Testing the harmonic approximation for a linear rotor in an axial field

(a) A linear rotor has H = L² + V with V = −2 cos θ − 6 cos²θ, in units of its rotational constant. E₀ is its lowest energy. Let C be the estimate of E₀ from the harmonic approximation at the minimum of V. Prove or refute the claim E₀ ≥ C.
(b) As in (a), with V = −10 cos θ − 6 cos²θ.

Bounds are rounded outwards (lower ones down, upper ones up), and in the proof C is rounded towards E₀. Gaps and percentages come from the rounded numbers as printed.

(a) The ground state has no node, so work among functions of θ alone. Here ∇²ψ = ψ″ + ψ′ cot θ, with weight sin θ. With c = cos θ ∈ [−1, 1], V = −6c² − 2c.

V is least at θ = 0, where V ≈ −8 + 7θ², a 2-dimensional oscillator. So C = −8 + 2√7 > −2.71.

Take ψ = 1 + 2c, so that ψ′ = −2 sin θ. Averaging over the normalized measure, ⟨cⁿ⁺²⟩/⟨cⁿ⟩ = (n + 1)/(n + 3) and odd moments vanish, so ⟨c²⟩ = 1/3 and ⟨c⁴⟩ = 1/5. Then
  norm = ⟨4c² + 4c + 1⟩ = 4/3 + 1 = 7/3
  kinetic = ⟨−4c² + 4⟩ = −4/3 + 4 = 8/3
  potential = ⟨−24c⁴ − 32c³ − 14c² − 2c⟩ = −24/5 − 14/3 = −142/15
and E₀ ≤ (8/3 − 142/15)/(7/3) = −102/35 < −2.91. That is less than C, so the claim is false.

A valid lower bound. For real W(θ), integrating ‖ψ′ + Wψ‖² by parts gives H = A†A + U, with A = d/dθ + W and U = V + div W − W², where div W = W′ + W cot θ. As A†A ≥ 0, E₀ ≥ inf U, and a number lies under U if the difference can be written with no negative term. With W = (bc + a) sin θ, U = b²c⁴ + 2abc³ + (a² − b² + 3b − 6)c² + (−2ab + 2a − 2)c − a² − b, and inf U is largest near a = 1.08 and b = 1.05. For W = (c + 1) sin θ,
  div W = 3c² + 2c − 1 and W² = −c⁴ − 2c³ + 2c + 1
  U = c⁴ + 2c³ − 3c² − 2c − 2
  U + 33/8 = c⁴ + 2c³ − 3c² − 2c + 17/8 = (c − 7/8)²[(c + 1)(c + 11/4) + 15/1088] + (9/272)(c − 25/48)² ≥ 0
so E₀ ≥ −33/8 > −4.13.

So −4.13 ≤ E₀ ≤ −2.91, a gap of 29% of the zero-point energy (4.24). Numerically (uncertified) E₀ ≈ −3.756. On the same scale the lower bound misses it by 8.8%, and the upper by 20%. C ≈ −2.708 lies above the numerical E₀ by 25% of that scale.

(b) With c = cos θ ∈ [−1, 1], V = −6c² − 10c.

V is least at θ = 0, where V ≈ −16 + 11θ², a 2-dimensional oscillator. So C = −16 + 2√11 > −9.37.

Take ψ = 1 + 6c + 6c², so that ψ′ = (−12c − 6) sin θ. Averaging over the normalized measure, ⟨cⁿ⁺²⟩/⟨cⁿ⟩ = (n + 1)/(n + 3) and odd moments vanish, so ⟨c²⟩ = 1/3, ⟨c⁴⟩ = 1/5 and ⟨c⁶⟩ = 1/7. Then
  norm = ⟨36c⁴ + 72c³ + 48c² + 12c + 1⟩ = 36/5 + 16 + 1 = 121/5
  kinetic = ⟨−144c⁴ − 144c³ + 108c² + 144c + 36⟩ = −144/5 + 36 + 36 = 216/5
  potential = ⟨−216c⁶ − 792c⁵ − 1008c⁴ − 552c³ − 126c² − 10c⟩ = −216/7 − 1008/5 − 42 = −9606/35
and E₀ ≤ (216/5 − 9606/35)/(121/5) = −8094/847 < −9.55. That is less than C, so the claim is false.

A valid lower bound. With W = a sin θ, U = (a² − 6)c² + (2a − 10)c − a², and inf U is largest near a = 2.91. For W = (29/10) sin θ,
  div W = 29c/5 and W² = 841/100 − 841c²/100
  U = 241c²/100 − 21c/5 − 841/100
  U + 256/25 = 241c²/100 − 21c/5 + 183/100 = (147/61)(c − 61/70)² + c²/6100 ≥ 0
so E₀ ≥ −256/25 = −10.24.

So −10.24 ≤ E₀ ≤ −9.55, a gap of 12% of the zero-point energy (5.83). Numerically (uncertified) E₀ ≈ −10.168. On the same scale the lower bound misses it by 1.2%, and the upper by 11%. C ≈ −9.367 lies above the numerical E₀ by 14% of that scale.